A four-state model of the kinetic energy of formaldazine, bounded by hand

Formaldazine, C₂H₄N₂, is the planar all-trans zigzag CH₂–N–N–CH₂, numbered 1 to 4 in that order. Its chain bonds lie in the yz plane at ±30° to +y, with the even atoms towards +z, and all its angles are 120°. Its bonds, and their symmetric copies, are C1–N2 = 1.27, N2–N3 = 1.37 and C–H = 1.09 Å. Take the Coulomb Hamiltonian Ĥ of 4 π electrons (26 more are frozen) in 4 orbitals: π₁² π₂² of Hartree–Fock (RHF) in cc-pVDZ, and the 2 virtual π combinations closest to the STO-3G space. A is the kinetic energy, ½Σp² over the 4 active electrons (in Eh).

Keep only the RHF determinant Φ and the normalized parts π₂² → π₃² of ĤΦ, π₂ → π₄ of AΦ and π₁ π₂ → π₃ π₄ of ĤΦ. In that order, rounding defines a finite model. With rows separated by semicolons, the energy above Φ's, in 0.01 Eh, is
H = [0, 9, 0, 14; 9, 64, −9, −22; 0, −9, 51, 6; 14, −22, 6, 113],
and A = 5.174 + 0.1B, with
B = [0, 0, 6, 0; 0, 16, 0, 0; 6, 0, 13, 3; 0, 0, 3, 21].
Enclose ⟨B⟩ in the lowest eigenvector ψ of H, whose eigenvalue is E₀. Bounds are rounded outwards.

The bounds on s² and 2sΔ, and the second proof's energy U, are rounded up before they are used. Widths and the percentage come from the printed numbers.

Without its first row and column, H has Gershgorin discs that start at 64 − 9 − 22 = 33, 51 − 9 − 6 = 36 and 113 − 22 − 6 = 85. By interlacing, its second eigenvalue is at least β = 33. The discs of B give −6 ≤ B ≤ 24. A trial vector with mean energy U and variance σ² is within an angle of ψ whose sine s obeys s² ≤ σ²/(σ² + (β − U)²). If B has mean b and variance Δ² in it, splitting ψ along and across it gives b − 2sΔ − s²(b + 6) ≤ ⟨B⟩ ≤ b + 2sΔ + s²(24 − b).

Φ itself has U = b = 0, σ² = 9² + 14² = 277 and Δ² = 6² = 36. So s² ≤ 277/(277 + 33²) ≈ 0.203, 2sΔ ≤ 5.41, and ⟨B⟩ lies in [−7, 11].

First-order perturbation theory gives (1, −9/64, 0/51, −14/113), and 20 times that rounds to v = (20, −3, 0, −2). Then v·v = 413, Hv = (−55, 32, 15, 120) and Bv = (0, −48, 114, −42), so U = −1436/413 ≈ −3.4770, σ² = 18674/413 − U² ≈ 33.126, b = 228/413 ≈ 0.552 and Δ² = 17064/413 − b² ≈ 41.01. So s² ≤ 33.126/(33.126 + 36.477²) ≈ 0.0243, 2sΔ ≤ 2.00, and ⟨B⟩ lies in [−1.7, 3.2].

Correcting each entry but the first by its residual over H_ii − U gives (20, −3 − 21.6/67.5, −15/54.5, −2 − 113/116.5), and 5 times that rounds to v = (100, −17, −1, −15). Then v·v = 10515, Hv = (−363, 151, 12, 73) and Bv = (−6, −272, 542, −318), so U = −39974/10515 ≈ −3.801617, σ² = 160043/10515 − U² ≈ 0.76816, b = 8252/10515 ≈ 0.785 and Δ² = 468908/10515 − b² ≈ 43.98. So s² ≤ 0.76816/(0.76816 + 36.802²) ≈ 0.000567, 2sΔ ≤ 0.316, and ⟨B⟩ lies in [0.46, 1.12].

A second proof needs no gap. If H + λB − L is positive, its mean in ψ gives λ⟨B⟩ ≥ L − E₀ ≥ L − U, with U = −3.801 from the last v. Each L is just under the lowest eigenvalue of H + λB, found numerically, at the best of 12 round λ of each sign. For λ = 0.1 and L = −3.737 that matrix is [3.737, 9, 0.6, 14; 9, 69.337, −9, −22; 0.6, −9, 56.037, 6.3; 14, −22, 6.3, 118.837]. Eliminating from the last row up, exactly but shown rounded, leaves [2.0877, 11.5918, −0.1422; 11.5918, 65.2642, −7.8337; −0.1422, −7.8337, 55.703], then [2.0873, 11.5718; 11.5718, 64.1625], and finally 2.0873 − 11.5718²/64.1625 ≈ 0.0003. All pivots are positive, so ⟨B⟩ ≥ (−3.737 + 3.801)/0.1 = 0.64.

For λ = −0.1 and L = −3.907 that matrix is [3.907, 9, −0.6, 14; 9, 66.307, −9, −22; −0.6, −9, 53.607, 5.7; 14, −22, 5.7, 114.807]. Eliminating from the last row up, exactly but shown rounded, leaves [2.1998, 11.6828, −1.2951; 11.6828, 62.0912, −7.9077; −1.2951, −7.9077, 53.324], then [2.1683, 11.4907; 11.4907, 60.9185], and finally 2.1683 − 11.4907²/60.9185 ≈ 0.0009. All pivots are positive, so ⟨B⟩ ≤ (−3.907 + 3.801)/(−0.1) = 1.06.

The second proof's interval is 1.6 times narrower than the first proof's best. Together they put ⟨B⟩ in [0.64, 1.06], and this model's ⟨A⟩ in [5.238, 5.28] Eh. Diagonalization (uncertified) gives E₀ = −3.814, a second eigenvalue of 46.6 against β = 33, and ⟨B⟩ = 0.846, of whose size the width is 50%. With all ¹Ag states of these orbitals, ⟨A⟩ would be 5.31; the bounds cover neither the truncation nor the rounding.